Two-sided bounds on the ionization energies of thioformaldehyde

Thioformaldehyde, H₂CS, is planar (yz), with C–S in that order along the twofold axis z. It has C–H = 1.10 Å, C–S = 1.61 Å and ∠HCS = 123°. Ĥ is the Coulomb Hamiltonian of 10 electrons (14 more are frozen) in 9 orbitals: 6a₁² 2b₂² 7a₁² 2b₁² 3b₂² of Hartree–Fock (RHF) in cc-pVDZ, and the 4 virtual combinations closest to the STO-3G space. Its rounded integrals define a finite-basis problem, not the continuum one. Energies are in eV, with totals counted from E(RHF) = −436.529 Eh. The Fock levels are 6a₁ −22.02 (38% on C), 2b₂ −17.22 (53% on C), 7a₁ −14.63 (64% on S), 2b₁ −11.29 (59% on S), 3b₂ −9.46 (91% on S), 3b₁ 4.04 (59% on C), 8a₁ 13.67 (42% on C), 4b₂ 16.75 (52% on H) and 9a₁ 16.93 (47% on C). Percentages are uncertified weights of orbitals on sets of like atoms and, below, of vectors in excitations i → a of the RHF determinant (only the largest are listed).

ψ is the lowest of 1408 ¹A₁ states (in C₂v). Bound the vertical ionization energies I₁ ≤ I₂ ≤ …, counted within each symmetry, to ²B₂, ²B₁ and ²A₁ states of H₂CS⁺ in the same orbitals, with trial spaces of up to n + 1 holes and n particles (1h, 2h1p, …) and sharp floors under higher levels. Bounds are rounded outwards. Widths are taken from the printed bounds; other table entries, intermediate steps and diagnostics use unrounded values.

As exceptions, the intervals for I + ε and comparisons between bounds come from the printed numbers. In the tables, the Ritz value θ₁ is an upper bound, and so is rounded up.

A converged Temple bound fixes ψ's energy at −2.2581. Counted from there, Ritz values θ_j are upper bounds on I_j. Let W be the Gram matrix of their residuals, with W₁₁ = σ₁². Let β_m be level m + 1, rounded down after an untimed diagonalization and proved by a Cholesky factorization, so that I_(m+1) ≥ β_m. If θ_m < β_m, the eigenvalues of the m×m matrix θ_j δ_jk − W_jk/√((β_m − θ_j)(β_m − θ_k)) are lower bounds on I₁ to I_m (Lehmann; Temple for m = 1).

²B₂ has 2252 states, beginning with 92% 3b₂ hole, 91% 2b₁ 3b₂ → 3b₁, 71% 2b₂ hole and 60% 2b₁ 3b₂ → 3b₁, and β₁ = 14.74, β₂ = 15.64 and β₃ = 17.98. The bare 3b₂ hole has θ = 9.456 + 2.258, and 18% of its variance is from 2h1p terms; its largest part is 10% 2b₁² 3b₂ → 3b₁². At 4h3p, θ₁ = 9.033, θ₂ = 14.779, W₁₁ = 4.690, W₂₂ = 2.896 and |W₁₂| = 0.2795. Temple gives I₁ ≥ 9.033 − 4.690/(14.74 − 9.033) ≈ 8.21. For m = 2 the diagonal is 9.033 − 4.690/6.607 = 8.32 and 14.779 − 2.896/0.861 = 11.42, and the coupling 0.2795/√(6.607×0.861) = 0.117, so I₁ ≥ 8.31 and I₂ ≥ 11.41.
space | size | ms | θ₁ | σ₁ | I₁ ≥ (m = 1) | I₁ ≥ (m = 2) | I₁ ≥ (m = 3) | I₂ without β₁ | I₃ without β₂
1h | 2 | 14 | 11.72 | 10.4 | −23.76 | – | – | ≤ 19.48 | –
2h1p | 31 | 20 | 10.78 | 8.68 | −8.22 | – | −55.68 | [−22.18, 16.35] | [0.33, 17.19]
3h2p | 215 | 28 | 9.17 | 3.46 | 7.01 | −470 | −3.35 | [7.63, 15.57] | [8.53, 16.04]
4h3p | 744 | 100 | 9.04 | 2.17 | 8.21 | 8.31 | 8.49 | [13.84, 14.78] | [13.96, 15.71]
5h4p | 1508 | 820 | 8.978 | 0.702 | 8.892 | 8.903 | 8.922 | [14.49, 14.76] | [15.44, 15.65]
6h5p | 2037 | 2100 | 8.9734 | 0.248 | 8.9627 | 8.9641 | 8.9665 | [14.7357, 14.7426] | [15.614, 15.643]
At 6h5p, m = 3 is 1.6 times as tight as Temple. At 3h2p, m = 2 is 220 times looser than Temple.

²B₁ has 2168 states, beginning with 94% 2b₁ hole, 81% 3b₂² → 3b₁, 85% 2b₁² → 3b₁ and 95% 2b₂ 3b₂ → 3b₁, and β₁ = 14.14, β₂ = 18.36 and β₃ = 18.81. The bare 2b₁ hole has θ = 11.294 + 2.258, and 15% of its variance is from 2h1p terms; its largest part is 11% 2b₂² 2b₁ → 4b₂². At 3h2p, Temple gives I₁ ≥ 11.699 − 2.205²/(14.14 − 11.699) ≈ 9.70.
space | size | ms | θ₁ | σ₁ | I₁ ≥ (m = 1) | I₁ ≥ (m = 2) | I₁ ≥ (m = 3)
1h | 1 | 5 | 13.56 | 8.87 | −121 | – | –
2h1p | 22 | 13 | 13.09 | 8.00 | −47.66 | −36.51 | –
3h2p | 190 | 15 | 11.70 | 2.21 | 9.70 | 2.16 | –
4h3p | 711 | 69 | 11.67 | 1.69 | 10.50 | 11.17 | 11.12
5h4p | 1457 | 500 | 11.631 | 0.269 | 11.601 | 11.619 | 11.620
6h5p | 1978 | 1800 | 11.6301 | 0.162 | 11.6195 | 11.6261 | 11.6263
At 6h5p, m = 3 is 2.8 times as tight as Temple. At 3h2p, m = 2 is 4.8 times looser than Temple.

²A₁ has 2256 states, beginning with 91% 7a₁ hole, 79% 7a₁ 2b₁ → 3b₁, 58% 6a₁ hole and 74% 3b₂² → 8a₁, and β₁ = 19.28, β₂ = 20.74 and β₃ = 22.23. The bare 7a₁ hole has θ = 14.629 + 2.258, and 28% of its variance is from 2h1p terms; its largest part is 12% 7a₁ 2b₁² → 3b₁². At 3h2p, Temple gives I₁ ≥ 14.349 − 3.055²/(19.28 − 14.349) ≈ 12.45.
space | size | ms | θ₁ | σ₁ | I₁ ≥ (m = 1) | I₁ ≥ (m = 2) | I₁ ≥ (m = 3) | I₃ without β₂
1h | 2 | 11 | 16.89 | 9.80 | −23.24 | – | – | –
2h1p | 32 | 17 | 15.82 | 7.75 | −1.53 | – | −4530 | [6.46, 22.22]
3h2p | 214 | 20 | 14.35 | 3.05 | 12.45 | −17.42 | −1.46 | [13.19, 21.17]
4h3p | 748 | 78 | 14.25 | 1.91 | 13.51 | 13.68 | 13.77 | [18.80, 20.80]
5h4p | 1508 | 770 | 14.195 | 0.498 | 14.146 | 14.156 | 14.164 | [20.43, 20.76]
6h5p | 2042 | 2700 | 14.1928 | 0.191 | 14.1855 | 14.1871 | 14.1881 | [20.725, 20.750]
At 5h4p, m = 3 is 1.6 times as tight as Temple. At 3h2p, m = 2 is 17 times looser than Temple.

The best bounds, including those from β, compare with Koopmans' theorem (ε is the Fock level, as rounded) as follows, for the distinct tabulated levels enclosed to within 2 eV:
state | largest part | I | width/I | Koopmans' −ε | I + ε
1 ²B₂ | 92% 3b₂ hole | [8.9665, 8.9734] | 0.077% | 9.46 | [−0.4935, −0.4866]
1 ²B₁ | 94% 2b₁ hole | [11.6263, 11.6301] | 0.033% | 11.29 | [0.3363, 0.3401]
1 ²A₁ | 91% 7a₁ hole | [14.1881, 14.1928] | 0.033% | 14.63 | [−0.4419, −0.4372]
2 ²B₂ | 91% 2b₁ 3b₂ → 3b₁ | [14.74, 14.7426] | 0.018% | – | –
3 ²B₂ | 71% 2b₂ hole | [15.64, 15.643] | 0.019% | 17.22 | [−1.580, −1.577]
3 ²A₁ | 58% 6a₁ hole | [20.74, 20.750] | 0.048% | 22.02 | [−1.280, −1.270]